Ground-state bootstrap of coupled anharmonic modes

On the whole of ℝ², with ħ = 1, H = ½(p_x² + p_y²) + V and
  V = 0.5x² + 0.1x⁴ + 0.5y² + 0.5y⁴ − 0.1x + 0.5x²y² − 0.25xy.
Bound the ground energy E₀ on both sides.

Bounds, including derived ones, are rounded outwards (lower ones down, upper ones up). Widths, growth factors and percentages come from the printed numbers, and keep two significant digits.

The partial derivatives of V are
  V_x = 0.4x³ + xy² + x − 0.25y − 0.1
  V_y = x²y + 2y³ − 0.25x + y
Stationarity, ⟨[H, O]⟩ = 0, gives
  O = xp_x: ⟨p_x²⟩ = 0.4⟨x⁴⟩ + ⟨x²y²⟩ + ⟨x²⟩ − 0.25⟨xy⟩ − 0.1⟨x⟩
  O = yp_y: ⟨p_y²⟩ = ⟨x²y²⟩ + 2⟨y⁴⟩ − 0.25⟨xy⟩ + ⟨y²⟩
  O = p_x: 0.4⟨x³⟩ + ⟨xy²⟩ + ⟨x⟩ − 0.25⟨y⟩ − 0.1 = 0
  O = p_y: ⟨x²y⟩ + 2⟨y³⟩ − 0.25⟨x⟩ + ⟨y⟩ = 0
So E₀ = ⟨ε⟩, with ε = 0.3x⁴ + 1.5x²y² + 1.5y⁴ + x² − 0.5xy + y² − 0.15x.

Every state has ⟨O†O⟩ ≥ 0, and the ground state also has ⟨O†[H, O]⟩ ≥ 0, as O cannot lower its energy. For O = ∂_x + W, with a polynomial W, these are ⟨P⟩ ≥ 0 and ⟨N⟩ ≥ 0, where
  P = xV_x + W² − W_x, N = ½V_xx − 2WV_x + 0.5|∇W|², and likewise in the other variables.

From below:
  O = ∂_x − 0.1 + 1.2x − 0.1y: P₁ = 0.4x⁴ + x²y² + 2.44x² − 0.49xy + 0.01y² − 0.34x + 0.02y − 1.19
  O = ∂_y − 0.1x + 1.4y: P₂ = x²y² + 2y⁴ + 0.01x² − 0.53xy + 2.96y² − 1.4
  ε − 0.5P₁ − 0.5P₂ = 0.1x⁴ + 0.5x²y² + 0.5y⁴ − 0.225x² + 0.01xy − 0.485y² + 0.02x − 0.01y + 1.295
This equals 1.14 + vᵀGv, where the positive pivots of G's Gaussian elimination show that it is a sum of squares:
  v = (y², xy, x², y, x, 1), G = [0.5, 0, 0.201, 0, −0.0188, −0.257; 0, 0.098, 0, 0.0188, −0.0045, 0.004; 0.201, 0, 0.1, 0.0045, 0, −0.117; 0, 0.0188, 0.0045, 0.029, 0.001, −0.005; −0.0188, −0.0045, 0, 0.001, 0.009, 0.01; −0.257, 0.004, −0.117, −0.005, 0.01, 0.155], pivots ≈ 0.50, 0.098, 0.019, 0.024, 0.0051, 0.0059
Hence E₀ ≥ 1.14.

From above:
  O = ∂_x + 1.4x − 0.101y: N₃ = −1.12x⁴ + 0.0808x³y − 2.8x²y² + 0.202xy³ − 2.2x² + 0.902xy + 0.4495y² + 0.28x − 0.0202y + 1.4851005
  O = ∂_y − 0.101x + 2.03y: N₄ = 0.202x³y − 4.06x²y² + 0.404xy³ − 8.12y⁴ + 0.4495x² + 1.217xy − 1.06y² + 2.5655505
  −ε − 0.38N₃ − 0.28N₄ − 0.03V_x = 0.1256x⁴ − 0.087264x³y + 0.7008x²y² − 0.18988xy³ + 0.7736y⁴ − 0.012x³ − 0.03xy² − 0.28986x² − 0.18352xy − 0.87401y² + 0.0136x + 0.015176y − 1.27969233
This equals −1.635 + vᵀGv:
  v = (y², xy, x², y, x, 1), G = [0.7736, −0.09494, 0.238, 0, −0.0123, −0.466; −0.09494, 0.2248, −0.043632, −0.0027, 0.003, −0.0437; 0.238, −0.043632, 0.1256, −0.003, −0.006, −0.168; 0, −0.0027, −0.003, 0.05799, −0.04806, 0.007588; −0.0123, 0.003, −0.006, −0.04806, 0.04614, 0.0068; −0.466, −0.0437, −0.168, 0.007588, 0.0068, 0.35530767], pivots ≈ 0.77, 0.21, 0.051, 0.058, 0.0057, 0.0062
Hence E₀ ≤ 1.635.

Give weight 1 to x and y and weight 2 to each momentum. Both conditions, for all O up to a total weight, and stationarity, for products of two such O, form a semidefinite program in the moments. Its least and greatest ⟨H⟩ bound E₀, and its duals are checked exactly. The width between the bounds is relative to the zero-point energy, E₀ − min V ≈ 1.31.

constraints | free moments | lower | upper | width | seconds
⟨V⟩ with position moments only | 14 | −0.0054 | none | — | 0.01
weight 2, without ⟨O†[H, O]⟩ ≥ 0 | 11 | 1.17 | none | — | 0.02
weight 2 (8 operators) | 17 | 1.17 | 1.50 | 0.25 | 0.02
weight 3 (16 operators) | 35 | 1.30706 | 1.3170 | 0.0076 | 0.07
weight 4 (30 operators) | 52 | 1.3076740 | 1.307700 | 2.0×10⁻⁵ | 0.5
weight 5 (50 operators) | 85 | 1.30767519 | 1.30767523 | 3.1×10⁻⁸ | 2

Trial states give E₀ ≤ 1.3113 (Hartree product) and E₀ ≤ 1.30767520 (44 oscillator states a variable). The bootstrap's upper bound passes the first at weight 4.

With constraints left out at weight 4, each bound's distance from the opposite end of the best interval, [1.30767519, 1.30767520], grows by the factor in brackets:

restriction | lower | upper
momenta appear in no product | 1.3051 (×2100) | 1.48 (×6900)
no product of two momenta | 1.307659 (×14) | 1.307733 (×2.3)
⟨O†O⟩ only to weight 3 | 1.30739 (×240) | 1.3088 (×45)
no O of weight 4 acts on x | 1.30757 (×88) | 1.3116 (×160)
no O of weight 4 acts on y | 1.30718 (×410) | 1.3120 (×170)

The same constraints bound other means. The further columns are uncertified.

mean of | certified at weight 4 | a loose optimum at weight 2, without ⟨O†[H, O]⟩ ≥ 0 | Hartree product state
x | [0.05894, 0.05898] | 0.054 | 0.059
y | [0.004471, 0.004524] | 0.0030 | 0.0049
x² | [0.38658, 0.38662] | 0.42 | 0.38
y² | [0.29105, 0.29110] | 0.35 | 0.29
xy | [0.01680, 0.01683] | 0.027 | 0.00029
x⁴ | [0.43270, 0.43285] | 0.50 | 0.43
p_x² | [0.65667, 0.65670] | 0.61 | 0.66

The covariance of x and y is in [0.01653, 0.01657], so they are correlated. A Gaussian with variances 0.38 and 0.28, centred at (0.06, 0), gives E₀ ≤ 1.31663, above the best upper bound by 0.68% of the zero-point energy. The harmonic approximation min V + ½Σω, with min V ≈ −0.0053 and ω ≈ 0.88, 1.12, gives 0.9947, which is provably too low.